Partition function of an Ising ferromagnet on a random graph

Spins σ = ±1 on sites a to j have H = −ΣJσσ′ over 20 bonds.
J = 1: ac, ad, ae, bg, bh, dg, dj, eg, ei, fj
J = 2: ah, be, ci, de, ej
J = 3: aj, cg, di, fi, gh
Bound ln Z at kT = 6.

Bounds are rounded outwards (lower ones down, upper ones up), and the gaps between them come from the printed numbers.

As a trial state, keep only the tree ah, aj, be, cg, de, di, ej, fi, gh. Correlations multiply along it, with t₁ = tanh(1/6) = 0.1651, t₂ = tanh(1/3) = 0.3215 and t₃ = tanh(1/2) = 0.4621, so the other bonds' J⟨σσ⟩ are: ac via hg, t₂t₃²; ad via je, t₂²t₃; ae via j, t₂t₃; bg via ejah, t₂³t₃²; bh via eja, t₂³t₃; ci via ghajed, 2t₂³t₃⁴; dg via ejah, t₂³t₃²; dj via e, t₂²; eg via jah, t₂²t₃²; ei via d, t₂t₃; fj via ide, t₂²t₃². Gibbs–Bogoliubov adds (t₂² + 2t₂t₃ + t₂²t₃ + t₂t₃² + t₂³t₃ + 2t₂²t₃² + 2t₂³t₃² + 2t₂³t₃⁴)/T to 10 ln 2 + 4 ln cosh(1/3) + 5 ln cosh(1/2), so ln Z ≥ 7.849. Retuning the tree's correlations gives 7.914, with ej moving most, to 0.59.

If a random tree contains each bond with probability ρ, then H is the mean of tree models with couplings J/ρ, and convexity bounds ln Z from above. With the three trees
ad, ae, bg, cg, dj, eg, ei, fi, gh
ac, aj, be, bh, ci, de, dg, di, fj
ah, aj, be, cg, ci, di, ej, fi, gh
equally likely, ln Z ≤ 10 ln 2 + (14/3) ln cosh(1/2) + ln cosh(1) + (10/3) ln cosh(3/4) ≤ 8.787. Weighting all spanning trees by Π|J| makes ρ = |J| times the effective resistance: it runs from about 0.24 on ae to about 0.81 on fi. The unrounded values give 8.748.

Any n sites can hold Σρ ≤ n − 1, and within that limit the best ρ evens out |J|/ρ. The densest part is the whole graph, with Σ|J| = 35 for nine tree bonds. So ln Z ≤ 10 ln 2 + 9 ln cosh(35/54) ≤ 8.703, whatever the signs.

Splitting Z by the relative signs of some spins merges them into one, which feels the sum of their fields. Each line bounds one branch's ln Z with its own best ρ, after any constant ΣJσσ′/T among the merged spins.
a = g: field b + 4c + 2d + 2e + 5h + 3j; 9 ln 2 + ln cosh(5/6) + 5 ln cosh(11/15) + 2 ln cosh(2/3) ≤ 8.206
a = −g: field −b − 2c − h + 3j; 9 ln 2 + 6 ln cosh(5/9) + ln cosh(1/2) + ln cosh(1/3) ≤ 7.295
a = g = e: field 3b + 4c + 4d + 5h + i + 5j; 1/3 + 8 ln 2 + 5 ln cosh(5/6) + 2 ln cosh(2/3) ≤ 7.860
a = g = −e: field −b + 4c + 5h − i + j; −1/3 + 8 ln 2 + ln cosh(5/6) + ln cosh(2/3) + 4 ln cosh(1/2) + ln cosh(1/3) ≤ 6.268
a = −g = e: field b − 2c + 2d − h + i + 5j; 8 ln 2 + ln cosh(5/6) + 4 ln cosh(5/8) + 2 ln cosh(1/4) ≤ 6.656
a = −g = −e: field −3b − 2c − 2d − h − i + j; 8 ln 2 + 3 ln cosh(5/9) + 3 ln cosh(1/2) + ln cosh(1/3) ≤ 6.402
The table sums Z over these branches and those of further splits, giving each its own retuned tree for the lower bound. The spins are picked greedily for the upper bound, in an untimed search. Gaps are relative to ln Z − 10 ln 2, which by enumeration is 1.274.
spins merged | ln Z ≥ | ln Z ≤ | gap | time
ag | 8.049 | 8.544 | 39% | 0.1 s
age | 8.134 | 8.412 | 22% | 0.1 s
agei | 8.188 | 8.298 | 8.6% | 0.2 s
ageij | 8.197 | 8.230 | 2.6% | 0.4 s
ageijb | 8.204 | 8.205 | 0.078% | 0.07 s

Of eight rings of 3 bonds, none is frustrated; of 22 rings of 4 bonds, none is frustrated. Enumeration gives the levels −35 (×2), −27 (×4), −23 (×4), −21 (×4), … and ln Z = 8.205. Bethe's choice ρ = 1 gives 7.943, which the bounds already show to be too low. At other temperatures, without branching, ln Z is bounded as follows.
T | tree ≥ | exact | reweighted ≤
24 | 6.98 | 7.00 | 7.05
12 | 7.15 | 7.21 | 7.40
3 | 12.56 | 12.60 | 13.01
3/2 | 24.03 | 24.04 | 24.08